Freezing one spin at a time: a lower bound for a 12-site piece of the triangular lattice in the Hubbard model

The sites, with one orbital each, lie on a triangular grid:

   1   2   3       4
 5       6   7   8   9
  10  11  12

The 17 nearest-neighbour bonds are 1–2–3, 6–7–8–9, 10–11–12, 1–5, 2–6, 3–6, 3–7, 4–8, 4–9, 5–10, 6–11, 6–12 and 7–12. The Hamiltonian is H = −t Σ hᵢⱼ + U Σ nᵢ↑nᵢ↓, where hᵢⱼ = Σσ (c†ᵢσ cⱼσ + h.c.) hops along a bond. Here t = −1 and U = 3, so energies are in units of |t|.

We bound E₀, the lowest energy of this finite lattice model with 12 electrons, from below using only 12×12 matrices.

Bounds are rounded outwards (lower ones down, upper ones up), unless marked “about”. Gaps and percentages come from the printed numbers.

The one-electron levels are −2.258, −1.749, −1.414, −1.376, −1, −0.867, 0, 0.232, 1.414, 1.556, 2.097 and 3.366, so 12 free electrons close a shell below a gap of 0.867. Minimizing the one-body part and the interaction separately gives about −17.33. From above, the best determinant found, with Sᶻ = 1, gives −8.164 and a Lanczos vector of spin 0 over 853,776 determinants gives E₀ ≤ −9.640, a correlation energy of 1.476.

Every multiplet has a state with six electrons of each spin. Write H = H↑ + H↓, where H↑ has the up spins' one-body terms and half of the interaction. The down electrons don't move in H↑ (a Falicov–Kimball model), so its minimum is found by freezing them on six sites, raising those by 1.5, and filling the lowest six levels. H↓ has the same minimum. There are 924 patterns, in 370 symmetry classes, and all were bounded in interval arithmetic in 0.01 s. These are the lowest eight and the highest two. A bond is cut if just one of its ends holds a frozen electron.

frozen on | equivalent patterns | bonds cut | moving electrons there | energy ≥
{1, 2, 4, 7, 10, 11} | 2 | 12 | 1.58 | −5.4345
{1, 3, 4, 7, 10, 11} | 4 | 12 | 1.62 | −5.4304
{1, 3, 4, 7, 10, 12} | 2 | 12 | 1.67 | −5.3943
{1, 2, 7, 8, 10, 11} | 1 | 11 | 1.63 | −5.3876
{1, 3, 7, 8, 10, 11} | 2 | 11 | 1.70 | −5.3729
{1, 2, 3, 7, 10, 11} | 2 | 9 | 1.89 | −5.3578
{1, 2, 5, 7, 10, 11} | 1 | 8 | 1.85 | −5.3568
{1, 3, 4, 5, 7, 11} | 4 | 12 | 1.62 | −5.3508
{3, 4, 6, 7, 8, 9} | 2 | 5 | 1.96 | −4.2330
{3, 4, 6, 8, 9, 12} | 1 | 8 | 2.60 | −4.1734

With {1, 2, 4, 7, 10, 11} frozen, the filled levels are −1.530, −1.458, −1.031, −0.622, −0.611 and −0.183, and the next is 0.909. Before rounding, the filled levels add up to the table's first energy, so E₀ ≥ 2×(−5.4345) = −10.8690. That closes 84% of the distance from −17.33 to the upper bound and leaves 83% of the correlation energy.

Nothing yet makes the frozen and the moving electrons share one density, as the two spins do at Sᶻ = 0 in any multiplet. Adding Σ wᵢ(nᵢ↑ − nᵢ↓) to H↑ and subtracting it from H↓ leaves H unchanged, and keeps the halves mirror images. A moving electron now pays wᵢ and a frozen one −wᵢ. The table gives mean densities per spin and site for the pattern above, each rounded on its own, and tuned values of w, with w₁ = 0.

equivalent sites | frozen | moving | trial state | w
1, 10 | 1 | 0.17 | 0.44 | 0
2, 11 | 1 | 0.29 | 0.50 | 0.17
3, 12 | 0 | 0.72 | 0.46 | 0.25
4, 9 | 1/2 | 0.59 | 0.56 | 0.29
5 | 0 | 0.71 | 0.48 | 0.05
6 | 0 | 0.73 | 0.58 | 0.43
7 | 1 | 0.28 | 0.47 | 0.19
8 | 0 | 0.75 | 0.53 | 0.29

lowest patterns now | bonds cut | filled levels' sum ≥ | Σw over the pattern | energy ≥
{2, 3, 5, 8, 11, 12} | 13 | −4.0082 | 1.18 | −5.1882
{2, 4, 5, 7, 9, 11} | 14 | −4.0278 | 1.16 | −5.1878
{2, 4, 6, 7, 9, 11} | 11 | −3.6468 | 1.54 | −5.1868
{2, 3, 4, 5, 6, 8} | 10 | −3.6994 | 1.48 | −5.1794
{1, 3, 4, 6, 7, 10} | 12 | −4.0163 | 1.16 | −5.1763
{2, 4, 5, 6, 7, 9} | 12 | −3.7548 | 1.42 | −5.1748

So E₀ ≥ 2×(−5.1882) = −10.3764, and the gap shrinks by 40%, to 50% of the correlation energy. For other U and electron numbers N the same steps give:

U | N | a lowest pattern at w = 0 | bonds cut | E₀ ≥ | with tuned w | E₀ ≤ (determinant)
−4 | 12 | {3, 4, 5, 6, 8, 12} | 12 | −33.444 | −33.135 | −30.807
0.5 | 12 | {1, 3, 5, 7, 10, 12} | 8 | −16.080 | −15.838 | −15.777
2 | 12 | {1, 2, 3, 7, 10, 11} | 9 | −12.697 | −12.116 | −11.153
4 | 12 | {1, 2, 4, 7, 10, 11} | 12 | −9.444 | −9.019 | −6.441
8 | 12 | {2, 4, 5, 7, 9, 11} | 14 | −6.131 | −5.836 | −3.432
16 | 12 | {2, 4, 5, 7, 9, 11} | 14 | −3.448 | −3.314 | −1.742
3 | 6 | {4, 5, 9} | 4 | −10.522 | −9.805 | −9.058
3 | 8 | {1, 4, 8, 9} | 3 | −12.357 | −11.577 | −10.069
3 | 10 | {1, 4, 7, 9, 10} | 10 | −12.286 | −11.704 | −9.855
3 | 14 | {2, 4, 5, 6, 7, 8, 11} | 12 | −7.435 | −7.147 | −5.477
3 | 16 | {1, 2, 4, 5, 6, 8, 10, 11} | 8 | −2.401 | −1.990 | −0.814
3 | 18 | {2, 3, 4, 6, 7, 8, 9, 11, 12} | 2 | 4.767 | 5.084 | 5.967